Chiral Rabi model with a cross-Kerr term: fourth level of a sector

A doublet (σz = ±1, σ₊ = σ₋† = |↑⟩⟨↓|) couples to untruncated oscillators a and b. In units of a's quantum,
H = a†a + b†b + σz + 0.1a†a b†b + 0.8(aσ₊ + a†σ₋) + 0.8(b†σ₊ + bσ₋).
Enclose the fourth-lowest eigenvalue E among the states that H connects to |0,0,↓⟩ (no quanta in a, none in b).

Bounds are rounded outwards (lower ones down, upper ones up). Gaps come from the printed numbers.

aσ₊ annihilates |0,0,↓⟩, and b†σ₊ and a†σ₋ alternately generate |0,0,↓⟩, |0,1,↑⟩, |1,1,↓⟩, |1,2,↑⟩, |2,2,↓⟩, …. In this chain d(n) = ⟨n|H|n⟩ and β(n) = ⟨n−1|H|n⟩², counting sites from 0.
|j,j,↓⟩: d(2j) = j + j − 1 + 0.1j² = 0.1j² + 2j − 1, β(2j) = 0.64j.
|j,j+1,↑⟩: d(2j+1) = j + (j+1) + 1 + 0.1j(j+1) = 0.1j² + 2.1j + 2, β(2j+1) = 0.64(j+1).
Thus d = −1, 2, 1.1, 4.2, 3.4, 6.6, 5.9, 9.2, … and β = 0, 0.64, 0.64, 1.28, 1.28, 1.92, 1.92, 2.56, ….

For any weight q > 0, a link can lower the energy by at most qψ(n)² + (β/q)ψ(n−1)², by a completed square. So H ≥ diag R, with R(n) = d(n) − q(n) − β(n+1)/q(n+1) and q(0) = 0. For the tail, q(2j) = 0.8j and q(2j+1) = 0.8(j+1) give
R(2j) = 0.1j² + 2j − 1 − 0.8j − 0.8 = 0.1j² + 1.2j − 1.8,
R(2j+1) = 0.1j² + 2.1j + 2 − 0.8(j+1) − 0.8 = 0.1j² + 1.3j + 0.4.
Beyond site 8, R(n) ≥ R(10) = 6.7 ≥ x = 2.649, so there the pivots of H − x, eliminated inwards by p(n) = d(n) − x − β(n+1)/p(n+1), are at least q(n). From q(9) = 4, rounding down:
p(8): 5.951 − 3.2/4 → 5.151
p(7): 6.551 − 2.56/5.151 → 6.054
p(6): 3.251 − 2.56/6.054 → 2.828
p(5): 3.951 − 1.92/2.828 → 3.272
p(4): 0.751 − 1.92/3.272 → 0.164
p(3): 1.551 − 1.28/0.164 → −6.254
p(2): −1.549 + 1.28/6.254 → −1.345
p(1): −0.649 + 0.64/1.345 → −0.174
p(0): −3.649 + 0.64/0.174 → 0.029
With three negative pivots, Sylvester's law of inertia allows at most three levels below x, so E ≥ 2.649.

Cutting the chain after site 8 can only raise each level (Ritz). At x = 2.652, rounding up:
p(8): 5.948 → 5.948
p(7): 6.548 − 2.56/5.948 → 6.118
p(6): 3.248 − 2.56/6.118 → 2.83
p(5): 3.948 − 1.92/2.83 → 3.27
p(4): 0.748 − 1.92/3.27 → 0.161
p(3): 1.548 − 1.28/0.161 → −6.402
p(2): −1.552 + 1.28/6.402 → −1.352
p(1): −0.652 + 0.64/1.352 → −0.178
p(0): −3.652 + 0.64/0.178 → −0.056
Four are negative, so E < 2.652.

Likewise, with more digits and enough sites to converge, for levels 1 to 5:
level | uncoupled | lower | upper
1 | −1 | −1.2199 | −1.2198
2 | 1.1 | 0.4025 | 0.4026
3 | 2 | 2.2256 | 2.2257
4 | 3.4 | 2.6502 | 2.6503
5 | 4.2 | 4.4543 | 4.4544
Levels 3 and 4 stay at least 0.424 apart.

Levels 3 to 5 have the mean spacing D ≈ 1.11. Each row is a separate certificate, whose pivots keep more digits than the worked ones.
last site kept | lower (pivots) | upper (chain cut there) | gap/D | time
3 | 1.00 (tail) | 4.60 | 3.2 | 3 ms
4 | 2.60 | 2.92 | 0.29 | 3 ms
5 | 2.644 | 2.681 | 0.033 | 2 ms
7 | 2.64998 | 2.65060 | 5.6e-4 | 3 ms
8 | 2.650240 | 2.650293 | 4.8e-5 | 3 ms
10 | 2.650271327 | 2.650271420 | 8.4e-8 | 3 ms
(tail): set by the least R further out.

The uncertified eigenvector's largest weights are 48% on |0,1,↑⟩, 26% on |2,2,↓⟩ and 17% on |1,1,↓⟩, with ⟨a†a⟩ ≈ 0.831, ⟨b†b⟩ ≈ 1.36 and ⟨σz⟩ ≈ 0.067.